Cutting planes from counting electrons and coupling spins: 10 electrons in 7 orbitals of NSe⁻ at 4.35 Å

NSe⁻, with its nuclei 4.35 Å apart along z. We keep 10 electrons in 7 atom-centred combinations of ROHF/def2-SVP orbitals of the triplet, and freeze the other 32. They are 1 = s(N), 2 = s(Se), 3 = p(N→Se), 4 = p(Se→N), 5 = px(Se), 6 = px(N), 7 = py(N).

H = Σ h_pq E_pq + ½ Σ (pq|rs)(E_pq E_rs − δ_qr E_ps), where E_pq = a_p†a_q + b_p†b_q, and a and b annihilate up and down electrons. Our bounds are for this finite model, defined by these rounded integrals, with h_pq = h_qp, (pq|rs) = (qp|rs) = (rs|pq) and all others zero. All energies are in millihartree.
h11 = −3846, h22 = −2693, h33 = −3350, h44 = −2197, h55 = −2152, h66 = −3388, h77 = −3388, h13 = −75, h14 = −3, h23 = 7, h24 = −99, h34 = 51, h56 = −1
(11|11) = 659, (11|22) = 120, (11|33) = 624, (11|44) = 128, (11|55) = 118, (11|66) = 640, (11|77) = 640, (22|22) = 478, (22|33) = 125, (22|44) = 423, (22|55) = 425, (22|66) = 120, (22|77) = 120, (33|33) = 643, (33|44) = 135, (33|55) = 123, (33|66) = 590, (33|77) = 590, (44|44) = 418, (44|55) = 370, (44|66) = 128, (44|77) = 128, (55|55) = 420, (55|66) = 118, (55|77) = 118, (66|66) = 671, (66|77) = 604, (77|77) = 671
(13|13) = 127, (16|16) = 131, (17|17) = 131, (24|24) = 91, (25|25) = 93, (34|34) = 1, (36|36) = 33, (37|37) = 33, (45|45) = 24, (67|67) = 34
(11|13) = −11, (11|14) = 1, (11|23) = −1, (11|24) = 17, (11|34) = −9, (22|13) = 12, (22|14) = −2, (22|23) = −1, (22|24) = −3, (22|34) = −7, (33|13) = 12, (33|14) = 1, (33|23) = −1, (33|24) = 18, (33|34) = −9, (44|13) = 14, (44|14) = −2, (44|23) = −1, (44|24) = 6, (44|34) = −6, (55|13) = 11, (55|14) = −1, (55|23) = −1, (55|34) = −5, (66|13) = 2, (66|14) = 1, (66|23) = −1, (66|24) = 16, (66|34) = −9, (77|13) = 2, (77|14) = 1, (77|23) = −1, (77|24) = 16, (77|34) = −9
(12|24) = −1, (13|14) = −2, (13|24) = 3, (13|34) = 1, (16|25) = 2, (16|36) = 5, (16|45) = 1, (17|37) = 5, (23|24) = −3, (24|34) = 1, (25|36) = 1, (25|45) = 1, (36|46) = −1, (37|47) = −1

How far can a lower bound on the energy E of the lowest triplet be raised by linear inequalities that can be derived by hand, with no new matrix conditions? The variational 2-RDM (two-electron reduced density matrix) lower bound, or bootstrap, is a semidefinite program. Its unknowns are the one- and two-body moments (expectation values), and it minimizes ⟨H⟩ under conditions that the true state meets. The moments that it finds, the minimizer, need not be those of any state. They can be taken real, and averaged over spin rotations and the changes of orbitals' signs that leave H unchanged. For an open shell, averaging over rotations makes the program smaller but the bound weaker. We start with the sum rules ⟨N⟩ = 10, ⟨E_pq N⟩ = 10⟨E_pq⟩ and ⟨S²⟩ = 2, and with ⟨O†O⟩ ≥ 0 for every O that removes two electrons (the P condition), adds two (Q) or moves one (G). At each step we try several further conditions, and keep the cheapest that gains at least half as much as the best.

For orbital 1, say, n1 = E11, m1 = 2 − n1, q1 = n1 − 1, S1 is its spin, and z1 and s1 project on zero and single occupation. A configuration lists the number of electrons in each orbital. The upper bound comes from a trial state, here the lowest triplet eigenvector, at −17014.911. Its main configurations, with their weights rounded down, are 2211211 98.9%, 2220211 0.85%, 2112211 0.08%, 1221211 0.05%. Numbers are computed in floating point unless they are called proved. Proved bounds are rounded outwards. Unproved energies and gains can be off by 1 in their last digit, as we round them so that they add up. Working uses the printed numbers, an expectation value given without working uses the unrounded moments, and a 0 may be a small number rounded.

Step 1. P, Q and G give −17048.054, which leaves a gap of 33.143. We show a few of the moments, rounded, in units of 10⁻³. We mostly pick ones that differ a lot from the trial state's, or that a test below depends on.
moment | meaning | trial state | minimizer
m5 | holes in px(Se) | 0 | 662
q3 | excess electrons in p(N→Se) | 9 | 41
q4 | excess electrons in p(Se→N) | −7 | 340
q6 | excess electrons in px(N) | 0 | 193
q3m5 | excess electrons in p(N→Se) times holes in px(Se) | 0 | −47
q4m5 | excess electrons in p(Se→N) times holes in px(Se) | 0 | 447
E31 | an electron from s(N) to p(N→Se) | 23 | 29
Against the trial state, the minimizer changes the terms of H that move no electrons by −33.42. Among the others, it saves most on moving an electron from s(N) to p(N→Se) (−0.32), then an electron from px(Se) to px(N) (−0.13).

To find the numbered tests, we scan thousands of simple inequalities at the minimizer, and pick a few that it breaks, favouring short ones with a large estimated gain.

(1) An orbital that is empty or doubly occupied acts as a spin ½ (Anderson's pseudospin), which adding a pair flips. W = ¼[(n3 − 1)(n5 − 1) + (E35² + E53²)] is a product of the pseudospins of p(N→Se) and px(Se). It is ¼ or −¾ if neither is singly occupied, and otherwise 0. So W ≤ ¼(1 − s3).
⟨¼(1 − s3) − W⟩ = ⟨¼ − ¼ q3 − ¼ s3 + ¼ q3m5 − ½ E35²⟩ = 250 − ¼(41) − ¼(959) + ¼(−47) − ½(0) = −11.75, which is impossible. The trial state gives 0.2.

(2) Let F be the part of H on p(Se→N), px(Se) and px(N), with the mean field of electrons outside (2 in orbital 1, 2 in orbital 2, 1 in orbital 3, 1 in orbital 7), which makes h44 = −923.5, h55 = −918, h66 = −838.5, h45 = 0, h46 = 0 and h56 = −1.
Diagonalizing it for each number of electrons and spin that can occur there, and rounding down to eighths, shows that F is at least: (0, 0) 0, (1, ½) −923.5, (2, 0) −1638.625, (2, 1) −1638.5, (3, ½) −2088.125, (3, 3/2) −2088, (4, 0) −2098.125, (4, 1) −2098.125, (5, ½) −1901.5, (6, 0) −1435.
With X = n4 + n5 + n6 − 4, it follows that F ≥ L = −2098.125 + 93 X + 103 X². This is a subsystem constraint.
As plain numbers, the minimizer has ⟨F⟩ = −2098.32, ⟨X⟩ = −0.1293 and ⟨X²⟩ = 0.176, so ⟨F − L⟩ = −2098.32 + 2098.125 − 93(−0.1293) − 103(0.176) ≈ −6.3, which is impossible. The trial state gives 0.85.

(3) X = m5 − q4, or 3 less the electrons in p(Se→N) and px(Se), takes integer values, so X² ≥ X.
⟨X⟩ = ⟨m5 − q4⟩ = 662 − 340 = 322
⟨X²⟩ = ⟨1 + m5 − s4 + 2 z5 − 2 q4m5⟩ = 1000 + 662 − 660 + 2(0) − 2(447) = 108
⟨½X(X − 1)⟩ = ½(108) − ½(322) = −107, which is impossible. The trial state gives 1.2.

A condition's cost is its number of Lagrange multipliers: one for an equation or inequality, and r(r + 1)/2 for each spin block with r rows, which makes 3724 for P, Q and G. Its gain is the rise in the bound when we add it and solve again.
condition | cost | gain
(1) alone | 1 | 0.051
(2) alone | 1 | 0.714
(3) alone | 1 | 30.316
(1), (2) and (3) | 3 | 30.316
(3) for every choice of orbitals | 21 | 31.173
(1) for every choice of orbitals | 42 | 0.052
We keep (3) alone, and the gap falls to 2.827.

Step 2. The unit is now 10⁻⁴.
moment | meaning | trial state | minimizer
m5 | holes in px(Se) | 1 | 2049
s4 | p(Se→N) singly occupied | 9902 | 8269
q4m5 | excess electrons in p(Se→N) times holes in px(Se) | 1 | 1701
S5·S7 | spin correlation of px(Se) and py(N) | 0 | −1097
E42 | an electron from s(Se) to p(Se→N) | 284 | 1185

(4) Let F be the part of H on p(N→Se), p(Se→N) and px(Se), with the mean field of electrons outside (2 in orbital 1, 2 in orbital 2, 1 in orbital 6, 1 in orbital 7), which makes h33 = −832, h44 = −930, h55 = −923, h34 = 7, h35 = 0 and h45 = 0.
Diagonalizing it for each number of electrons and spin that can occur there shows that F is at least: (0, 0) 0, (1, ½) −930.5, (2, 0) −1632.125, (2, 1) −1632.125, (3, ½) −2080.875, (3, 3/2) −2082, (4, 0) −2092.5, (4, 1) −2092, (5, ½) −1902.25, (6, 0) −1427.
With X = n3 + n4 + n5 − 4, it follows that F ≥ L = −2092.5 + 90 X + 100 X².
As plain numbers, the minimizer has ⟨F⟩ = −2090.41, ⟨X⟩ = 0.0002 and ⟨X²⟩ = 0.0319, so ⟨F − L⟩ = −2090.41 + 2092.5 − 90(0.0002) − 100(0.0319) ≈ −1.12, which is impossible. The trial state gives 0.41. Mixing in 1.12/1.53 ≈ 73% of the trial state would repair it, so alone it can close at most that much of the gap.

(5) X = m2 + m5 − q4, or 5 less the electrons in s(Se), p(Se→N) and px(Se), takes integer values, so X² ≥ X.
⟨X⟩ = ⟨m2 + m5 − q4⟩ = 182 + 2049 − 1671 = 560
⟨X²⟩ = ⟨1 + m2 + m5 + 2 z2 − s4 + 2 z5 − 2 m2q4 + 2 m2m5 − 2 q4m5⟩ = 10000 + 182 + 2049 + 2(2) − 8269 + 2(0) − 2(181) + 2(2) − 2(1701) = 206
⟨½X(X − 1)⟩ = ½(206) − ½(560) = −177, which is impossible. The trial state gives 2.1.

(6) The spin of p(Se→N) can't pair fully with p(N→Se), px(N) and py(N) at once. They have spin j ≤ 3/2, and its product with a spin ½ is at least −(j + 1)/2. So S4·(S3 + S6 + S7) ≥ −(5/4) s4.
⟨(5/4) s4 + S3·S4 + S4·S6 + S4·S7⟩ = (5/4)(8269) + (−4699) + (−3527) + (−3325) ≈ −1215, which is impossible. The trial state gives 2.3.

A triangle inequality says that the probabilities of an occupation pattern on three spin orbitals and of its opposite have a nonnegative sum.
condition | cost | gain
(4) alone | 1 | 0.035
(5) alone | 1 | 2.300
(6) alone | 1 | 0.016
(2) alone | 1 | 0.000
(5) for every choice of orbitals | 35 | 2.300
(1) for every choice of orbitals | 42 | 0.004
all triangle inequalities | 728 | 0.005
The last addition has cut the gain of (2) from 0.714 to 0.000. We keep (5) alone, and the gap falls to 0.527.

Step 3.
moment | meaning | trial state | minimizer
m5 | holes in px(Se) | 1 | 583
q4 | excess electrons in p(Se→N) | −74 | 460
q3q7 | excess electrons in p(N→Se) times excess electrons in py(N) | 0 | −8
S5·S7 | spin correlation of px(Se) and py(N) | 0 | 128
E43 | an electron from p(N→Se) to p(Se→N) | 1216 | 1724

(7) An odd number of electrons in s(N) and p(N→Se) leaves a net spin. With Y = m1 − q3 − 2 q7 and T = S1 + S3, Y + 2Tz is odd, so its square is at least 1, and averaging over rotations gives 3Y² + 4T² ≥ 3.
⟨Y²⟩ = ⟨5 + m1 + 2 z1 − s3 − 4 s7 − 2 m1q3 − 4 m1q7 + 4 q3q7⟩ = 50000 + 8 + 2(1) − 9839 − 4(9997) − 2(7) − 4(1) + 4(−8) = 133
⟨T²⟩ = ⟨¾ s1 + ¾ s3 + 2 S1·S3⟩ = ¾(6) + ¾(9839) + 2(0) ≈ 7384
⟨3Y² + 4T² − 3⟩ = 3(133) + 4(7384) − 30000 = −65, which is impossible. The trial state gives 0.9.

(8) While px(Se) holds one electron, the other orbitals have spin ½ or 3/2, to make 1 in all. Then S5·S = ½(S² + S5² − (S − S5)²) is 1 or −½. So S5·S ≤ s5.
⟨S5·S⟩ = ⟨¾ s5 + S1·S5 + S2·S5 + S3·S5 + S4·S5 + S5·S6 + S5·S7⟩ = ¾(581) + 0 + 0 + 108 + 18 + 96 + 128 ≈ 786
⟨s5 − S5·S⟩ = 581 − 786 = −205, which is impossible. The trial state gives 0.1.

condition | cost | gain
(7) alone | 1 | 0.003
(8) alone | 1 | 0.003
(4) alone | 1 | 0.007
(6) alone | 1 | 0.019
(7) and (8) | 2 | 0.006
(8) for every choice of orbitals | 7 | 0.003
(7) for every choice of orbitals | 105 | 0.019
We keep (6) alone, and the gap falls to 0.508.

Step 4.
moment | meaning | trial state | minimizer
m5 | holes in px(Se) | 1 | 460
q3q6 | excess electrons in p(N→Se) times excess electrons in px(N) | 0 | −10
S5·S6 | spin correlation of px(Se) and px(N) | 0 | −178
S5·S7 | spin correlation of px(Se) and py(N) | 0 | −341
E43 | an electron from p(N→Se) to p(Se→N) | 1216 | 1626
Against the trial state, the minimizer changes the terms of H that move no electrons by +0.36. Among the others, it saves most on moving an electron from p(N→Se) to p(Se→N) (−0.76).

(9) W = 3 S5·S7 + 2 S5·S6 vanishes unless px(Se) has an unpaired electron. If only orbital 7 has one too, W ≥ −9/4, and if only 6 has, W ≥ −3/2. If both have, W is 5/4 in the quartet and −5/4 ± ½√7 in the doublets. So, rounding down, W ≥ −(21/8) s5.
⟨(21/8) s5 + 3 S5·S7 + 2 S5·S6⟩ = (21/8)(458) + 3(−341) + 2(−178) ≈ −177, which is impossible. The trial state gives 1.6.

(10) An odd number of electrons in s(N) and p(N→Se) leaves a net spin. With Y = m1 − q3 − 2 q6 and T = S1 + S3, Y + 2Tz is odd, so 3Y² + 4T² ≥ 3.
⟨Y²⟩ = ⟨5 + m1 + 2 z1 − s3 − 4 s6 − 2 m1q3 − 4 m1q6 + 4 q3q6⟩ = 50000 + 8 + 2(1) − 9849 − 4(9993) − 2(7) − 4(1) + 4(−10) = 131
⟨T²⟩ = ⟨¾ s1 + ¾ s3 + 2 S1·S3⟩ = ¾(6) + ¾(9849) + 2(0) ≈ 7391
⟨3Y² + 4T² − 3⟩ = 3(131) + 4(7391) − 30000 = −43, which is impossible. The trial state gives 6.4.

condition | cost | gain
(9) alone | 1 | 0.003
(10) alone | 1 | 0.002
(4) alone | 1 | 0.004
(9) and (10) | 2 | 0.004
(10) for every choice of orbitals | 105 | 0.017
(7) for every choice of orbitals | 105 | 0.017
(9) for every choice of orbitals | 210 | 0.004
all triangle inequalities | 728 | 0.012
We keep (10) for every choice of orbitals, and the gap falls to 0.491.

In one more step we solve with 4 conditions, but the one that we would keep narrows the gap by under 1%. We stop without it.

Erdahl's T1 condition is ⟨O†O + OO†⟩ ≥ 0 for any sum O of products of three annihilators. The three-body terms cancel. T2 is like T1, but for products of a creator followed by two annihilators. T2′ extends T2 by letting each of its two squares add its own single annihilators, on any of the same orbitals, to O.
These four additions cost 108, and close 99% of the gap. Leaving out each addition in turn would lose 0.000, 2.318, 0.017 and 0.017. So (3) could now be dropped. For comparison, P, Q and G would leave 32.995 with all of T1 at a cost of 6958, or 32.662 with all of T2′ at a cost of 74781. On top of all of T2′, our inequalities would still gain 32.476, so it doesn't imply them all.

For the member of the multiplet with Sz = S, which S₊ annihilates, instead of the average over rotations, P, Q and G alone would cost 10675 and leave an energy gap of 32.409.

For the conditions that we kept, the Lagrange multipliers write H as a constant plus terms with nonnegative expectation values (a sum-of-squares certificate, too long to print). Rounding them and the trial state, checking in exact arithmetic and rounding the result outwards proves −17015.402 ≤ E ≤ −17014.911.
Evaluating the certificate in the trial state shows where the remaining gap is, rounded so as to add up: 0.017 in P, 0.096 in Q, 0.277 in G, 0.099 in (5) and 0.002 in (10) for every choice of orbitals. The other conditions have under 0.001 each.